Bounds on the spin states of two spin-1/2 ions joined by two ligands at 90°

The cluster has six orbitals and 10 electrons, with model parameters in eV:
- ions A and B: orbital d₁ at ε = −1; U = 4
- ligands L and M: orbitals x and y at ε = −8; U = 4, J = 0.8
Each atom has Σ εᵢnᵢ + U Σ nᵢ↑nᵢ↓, plus Kanamori's (U − 5J/2)nᵢnⱼ − 2J Sᵢ·Sⱼ + J(c†ᵢ↑c†ᵢ↓cⱼ↓cⱼ↑ + h.c.) for each pair of its orbitals. The hopping −t Σσ (c†ᵢσ cⱼσ + h.c.) has t = 0.42 for A(d₁)–L(x), A(d₁)–L(y), B(d₁)–L(y), A(d₁)–M(x), A(d₁)–M(y) and B(d₁)–M(y); t = −0.42 for B(d₁)–L(x) and B(d₁)–M(x).

E(S) is this finite model's lowest energy with total spin S, measured from −34 eV, the rounded minimum without hopping. Which spin is lowest, and how much of the Hilbert space does a proof need?

Bounds are rounded outwards (lower ones down, upper ones up, after a tiny safety margin that can shift even round values). Unless stated otherwise, differences and percentages come from the printed numbers, and those marked ≤ are rounded up.

Write n(s) for an atom with n electrons and spin s. The atomic multiplets used below are
- A and B: 0(0) at 0; 1(1/2) at −1; 2(0) at 2
- L and M: 2(1) at −14.4; 2(0) at −12.8 and −11.2; 3(1/2) at −16; 4(0) at −16

Sort the states of spin S into classes by the multiplet on each atom, merging classes that differ by a symmetry of the bond pattern. If a state's parts have lengths xₖ, then ⟨H⟩ ≥ Σ fₖxₖ² − 2Σ τₖₗxₖxₗ, where fₖ is class k's atomic energy and τₖₗ, for l < k, is the norm of the hopping between two classes. So this comparison matrix's lowest eigenvalue bounds E(S) from below. The matrix has six classes for S = 0 and four classes for S = 1.

class | A L M B | f | τ to earlier rows, S = 0 | τ to earlier rows, S = 1 | x² at the bound, S = 1 | true weight
1 | 1(1/2) 4(0) 4(0) 1(1/2) | 0 | – | – | 0.879 | 0.879
2 | 2(0) 4(0) 3(1/2) 1(1/2) | 3 | 1.19 to 1 | 1.19 to 1 | 0.118 | 0.118
3 | 2(0) 4(0) 4(0) 0(0) | 4 | 1.19 to 2 | no such state | – | –
4 | 2(0) 3(1/2) 3(1/2) 2(0) | 6 | 0.840 to 2 | 0.840 to 2 | 0.002 | 0.002
5 | 2(0) 4(0) 2(1) 2(0) | 7.6 | no such state | 0.840 to 2 | 0.001 | 0.001
6 | 2(0) 4(0) 2(0) 2(0) | 9.2 | 0.840 to 2 | no such state | – | –
7 | 2(0) 4(0) 2(0) 2(0) | 10.8 | 0.840 to 2 | no such state | – | –

With their entries unrounded, the matrices' lowest eigenvalues are at least −0.48269 and −0.43578. Next, keep all states below a cut in f. Alone they give an upper bound. Keeping their coupling to the rest, whose own block is replaced by floors from its comparison matrix, gives a lower bound. For S = 1 the cuts keep 1, 9 and 15 of 15 states. The last row is a verified diagonalization, and the others took 0.06 s in all.

method | E(0) | E(1)
classes by charge alone | ≥ −0.4741 | ≥ −0.4358
classes by multiplet | ≥ −0.4827 | ≥ −0.4358
cut at 1 eV | [−0.483, 0.001] | [−0.436, 0.001]
cut at 6 eV | [−0.4341, −0.4134] | [−0.4358, −0.4134]
cut at 10 eV | [−0.4341, −0.4340] | [−0.4358, −0.4357]
all states | [−0.43407, −0.43406] | [−0.43578, −0.43577]

For S = 1 the multiplet bound is tight to 10⁻⁶ eV before rounding. Finer classes needn't help: for S = 0, splitting the charge classes by multiplet lowers the bound. The ground state is a triplet, and the singlet is 1.70 to 1.72 meV higher. Given its upper bound, the rows down to the cut at 6 eV already exclude the other spin shown. Comparing the bounds by multiplet with each other would wrongly favour S = 0.

With every hopping scaled, the bound by multiplet and a numerical eigenvector give these brackets.

factor | E(0) | E(1) | width/|E(1)|
0.25 | [−0.02949, −0.02923] | [−0.02925, −0.02924] | ≤0.04%
0.5 | [−0.1189, −0.1150] | [−0.11517, −0.11516] | ≤0.01%
1.5 | [−1.080, −0.903] | [−0.90909, −0.90908] | ≤0.01%
2 | [−1.852, −1.473] | [−1.48609, −1.48608] | ≤0.01%